Exactly solvable pieces for the spin-1/2 Heisenberg model on the pendant-spin trellis lattice, J = (1, 1, 1, 1/3)

Spins 1/2 sit on the infinite trellis lattice with one extra site hanging from every site. Its 2D cell has four sites (A1, A2, B1, B2), and A1(1,0) is A1 shifted by (1,0) cells. Each cell's seven bonds form four symmetry classes:
class 1, J₁ = 1: A1–A1(1,0), A2–A2(1,0) (making chains)
class 2, J₂ = 1: A1–A2, A1–A2(1,0) (making chains)
class 3, J₃ = 1: A1–A2(0,1) (making dimers)
class 4, J₄ = 1/3: A1–B2, A2–B1 (to the pendant sites, making dimers)
H = Σ J Sᵢ·Sⱼ counts each bond once, with ħ = 1. Bound the ground-state energy per site, e.

Decimal bounds are rounded outwards (lower ones down, upper ones up). Gaps and percentages come from the printed numbers.

Let cₖ be the mean of ⟨S·S⟩ over class k. The classes have 1/2, 1/2, 1/4 and 1/2 bonds per site, so e = (1/2)c₁ + (1/2)c₂ + (1/4)c₃ + (1/6)c₄. An operator inequality on a small piece, averaged over its symmetry copies, constrains c₁, c₂, c₃ and c₄ in any state. Minimizing e under such constraints gives a lower bound. A piece's sites are numbered as listed, and a sum of spins shares its letter with its quantum number.

Single bonds allow −3/4 ≤ c₁, c₂, c₃, c₄ ≤ 1/4, so e ≥ −17/16, with the optimum c = (−3/4, −3/4, −3/4, −3/4).

Stars.
(a) On the five-arm star {A1, A2, A1(1,0), A1(−1,0), A2(1,0), A2(0,1)}, K = S₂+…+S₆ and T = S₁+K give S₁·K = (1/2)T(T+1) − (1/2)K(K+1) − 3/8, with minimum −7/4 at (K, T) = (5/2, 2) (next −5/4 at (3/2, 1), then −3/4 at (1/2, 0)). Its bonds 1–3, 1–4 (class 1), 1–2, 1–5 (class 2) and 1–6 (class 3) give 2c₁ + 2c₂ + c₃ ≥ −7/4, which the last optimum's −15/4 violates.
(b) On the six-arm star {A1, A2, B2, A1(1,0), A1(−1,0), A2(1,0), A2(0,1)}, K = S₂+…+S₇ and T = S₁+K give S₁·K = (1/2)T(T+1) − (1/2)K(K+1) − 3/8, with minimum −2 at (K, T) = (3, 5/2) (next −3/2 at (2, 3/2), then −1 at (1, 1/2)). Its bonds 1–4, 1–5 (class 1), 1–2, 1–6 (class 2), 1–7 (class 3) and 1–3 (class 4) give 2c₁ + 2c₂ + c₃ + c₄ ≥ −2, which the last optimum's −9/2 violates.
By (a) and (b), e = (1/12)(2c₁ + 2c₂ + c₃) + (1/6)(2c₁ + 2c₂ + c₃ + c₄) ≥ −7/48 − 1/3 = −23/48, now at c = (−1/2, −1/4, −1/4, −1/4).

Simplices gain nothing, as c = (−1/4, −1/4, −3/4, −1/4) has the same energy and satisfies the earlier ones and the one inequality kept for these pieces: c₁ + 2c₂ ≥ −3/4, from equal weights on the triangle {A1, A2, A2(1,0)}.

Complete multipartite pieces gain nothing, as c = (−1/4, −1/4, −3/4, −1/4) still satisfies both inequalities kept for these pieces: 2c₁ + 2c₂ ≥ −2, from equal weights on the square {A1, A2, A1(−1,0), A2(1,0)} (opposite corners first); and 2c₁ + 2c₃ ≥ −2, from equal weights on the square {A1, A2(1,1), A1(1,0), A2(0,1)} (opposite corners first).

Pieces with weighted inner bonds.
(c) On the 6-site piece {A1, A2(0,1), A2, A1(−1,0), A1(1,0), A2(1,0)}, K = S₃+S₄, L = S₅+S₆, M = S₂+K+L and T = S₁+M give 2S₁·M + S₅·S₆ + S₃·S₄ = T(T+1) − M(M+1) + (1/2)L(L+1) + (1/2)K(K+1) − 9/4, with minimum −3 at (K, L, M, T) = (0, 0, 1/2, 0), (0, 1, 3/2, 1) and (1, 1, 5/2, 2) (next −2 at (0, 1, 1/2, 0) and (1, 1, 3/2, 1)), up to swapping like groups of sites. Its bonds 1–4, 1–5 (class 1), 1–3, 1–6, 3–4, 5–6 (class 2) and 1–2 (class 3), counted with their weights, give 4c₁ + 6c₂ + 2c₃ ≥ −3, which the last optimum's −4 violates.
(d) On the 7-site piece {A1, B2, A2(0,1), A2, A1(−1,0), A1(1,0), A2(1,0)}, K = S₄+S₅, L = S₆+S₇, M = S₂+S₃+K+L and T = S₁+M give 2S₁·M + S₆·S₇ + S₄·S₅ = T(T+1) − M(M+1) + (1/2)L(L+1) + (1/2)K(K+1) − 9/4, with minimum −7/2 at (K, L, M, T) = (0, 0, 1, 1/2), (0, 1, 2, 3/2) and (1, 1, 3, 5/2) (next −5/2 at (0, 1, 1, 1/2) and (1, 1, 2, 3/2)), up to swapping like groups of sites. Its bonds 1–5, 1–6 (class 1), 1–4, 1–7, 4–5, 6–7 (class 2), 1–3 (class 3) and 1–2 (class 4), counted with their weights, give 4c₁ + 6c₂ + 2c₃ + 2c₄ ≥ −7/2, which the last optimum's −9/2 violates.
The new optimum also rests on a piece of an earlier kind.
(e) On the four-arm star {A1, B2, A1(1,0), A1(−1,0), A2(0,1)}, K = S₂+S₃+S₄+S₅ and T = S₁+K give S₁·K = (1/2)T(T+1) − (1/2)K(K+1) − 3/8, with minimum −3/2 at (K, T) = (2, 3/2) (next −1 at (1, 1/2), then 0 at (0, 1/2)). Its bonds 1–3, 1–4 (class 1), 1–5 (class 3) and 1–2 (class 4) give 2c₁ + c₃ + c₄ ≥ −3/2, which the last optimum's −3/2 just meets.
By (e), (c) and (d), e = (1/12)(2c₁ + c₃ + c₄) + (1/24)(4c₁ + 6c₂ + 2c₃) + (1/24)(4c₁ + 6c₂ + 2c₃ + 2c₄) ≥ −1/8 − 1/8 − 7/48 = −19/48, now at c = (−5/12, −1/12, −5/12, −1/4).

Trial states give upper bounds.
Point the spins in a plane, with A1 at 0°, A2 at 105°, B1 at 285°, B2 at 180°, and turn them by 150° and 75° per cell along the two axes. Then c₁ = (1/4)cos 150°, c₂ = (1/4)cos 105°, c₃ = (1/4)cos 180° and c₄ = (1/4)cos 180°, so e ≤ −0.2447.
Put A2 and B2 down and A1 and B1 up, reversing with each step along the first axis. Then 2 of 2, 1 of 2, 1 of 1 and 2 of 2 bonds are antiparallel, so c = (−1/4, 0, −1/4, −1/4) and e ≤ −11/48 < −0.2291.
On each antiparallel bond, with i up and j down, now apply exp(−2iθ SˣᵢSʸⱼ), and write s = sin θ, u = cos θ. These gates commute, and a partner of spin S shortens a site's mean spin by u^(2S). Summing 2S over a site's partners gives m = 5 (A1, A2) and 1 (B1, B2). With g = uᵐ⁻¹, a gated bond's ⟨S·S⟩ is multiplied by gᵢgⱼ + s(gᵢ + gⱼ), and any other's by u^(2S) for each partner that its ends don't share:
  c₁ = −(1/4)u⁸ − (1/2)su⁴
  c₂ = (1/8)u⁶ − (1/8)u⁸ − (1/4)su⁴
  c₃ = −(1/4)u⁸ − (1/2)su⁴
  c₄ = −(1/4)u⁴ − (1/4)s − (1/4)su⁴
At s = 0.26, c ≈ (−0.30197, −0.04966, −0.30197, −0.33885) and e ≤ −0.3077.
Or isolate the square {A1, A2(1,1), A1(1,0), A2(0,1)}, repeated by (2,0) and (1,−1), and leave the other four spins unpolarized. Rotation-averaged ground states make all other bonds vanish. On {A1, A2(1,1), A1(1,0), A2(0,1)}, K = S₁+S₂, L = S₃+S₄ and T = K+L give K·L = (1/2)T(T+1) − (1/2)L(L+1) − (1/2)K(K+1), with minimum −2 at (K, L, T) = (1, 1, 0). So e ≤ (−2)/8 = −1/4 = −0.25.

Each row keeps the pieces above it, except in the last column. Gaps run from the exact fractions above to the −0.3077 of the gated state, relative to its magnitude.
pieces added | inequalities kept for these pieces (the strongest for each left side) | e ≥ | gap | e ≥ from these and single bonds
single bonds | 8 | −1.0625 | 245% | −1.0625
stars | 28 | −0.4792 | 56% | −0.4792
simplices | 1 | −0.4792 | 56% | −0.6875
complete multipartite pieces | 2 | −0.4792 | 56% | −0.8125
pieces with weighted inner bonds | 54 | −0.3959 | 29% | −0.4018
The last column also rests on:
  2c₁ + 3c₂ + 2c₃ + 2c₄ ≥ −11/4, from weights 2 (1–2, 1–3, 1–4, 1–5) and 1 (4–5) on the 5-site piece {A1, B2, A2(0,1), A2, A1(−1,0)}
  4c₁ + 3c₂ + 2c₃ ≥ −11/4, from weights 2 (1–2, 1–3, 1–4, 1–5) and 1 (4–5) on the 5-site piece {A1, A1(1,0), A2(0,1), A2, A1(−1,0)}
  5c₁ + 4c₂ + 2c₃ + 2c₄ ≥ −15/4, from weights 2 (1–2, 1–3, 1–4, 1–5, 1–6, 1–7) and 1 (6–7) on the 7-site piece {A1, B2, A1(1,0), A1(−1,0), A2(0,1), A2, A2(1,0)}
  for simplices, e = (1/4)c₁ + (1/4)c₃ + (1/6)c₄ + (1/4)(c₁ + 2c₂) ≥ −3/16 − 3/16 − 1/8 − 3/16 = −11/16
  for complete multipartite pieces, e = (1/4)c₃ + (1/6)c₄ + (1/4)(2c₁ + 2c₂) ≥ −3/16 − 1/8 − 1/2 = −13/16
  for pieces with weighted inner bonds, e = (1/56)(2c₁ + 3c₂ + 2c₃ + 2c₄) + (1/24)(4c₁ + 3c₂ + 2c₃) + (1/28)(5c₁ + 4c₂ + 2c₃ + 2c₄) + (5/168)(4c₁ + 6c₂ + 2c₃ + 2c₄) ≥ −11/224 − 11/96 − 15/112 − 5/48 = −45/112
Of the inequalities kept in all rows together, 74 aren't printed above, as no bound in the table needs them.

So −0.3959 ≤ e ≤ −0.3077. The gated state leaves slack 0.2552 in (e), 0.8902 in (c) and 0.7125 in (d). Multiplied by 1/12, 1/24 and 1/24, that is 24%, 42% and 34% of the gap of 0.0882. With e ≤ −0.3077, single bonds and the lettered inequalities force −0.436 ≤ c₂ ≤ 0.177.

Varying J₄ alone also uses:
  4c₁ + 3c₂ + 2c₃ ≥ −11/4, as above
The bound is then a broken line:
J₄ | optimal c | e ≥
0 to 1/2 | (−5/12, −1/12, −5/12, −1/4) | −17/48 − (1/8)J₄
1/2 to 2 | (−1/4, −1/12, −1/4, −3/4) | −11/48 − (3/8)J₄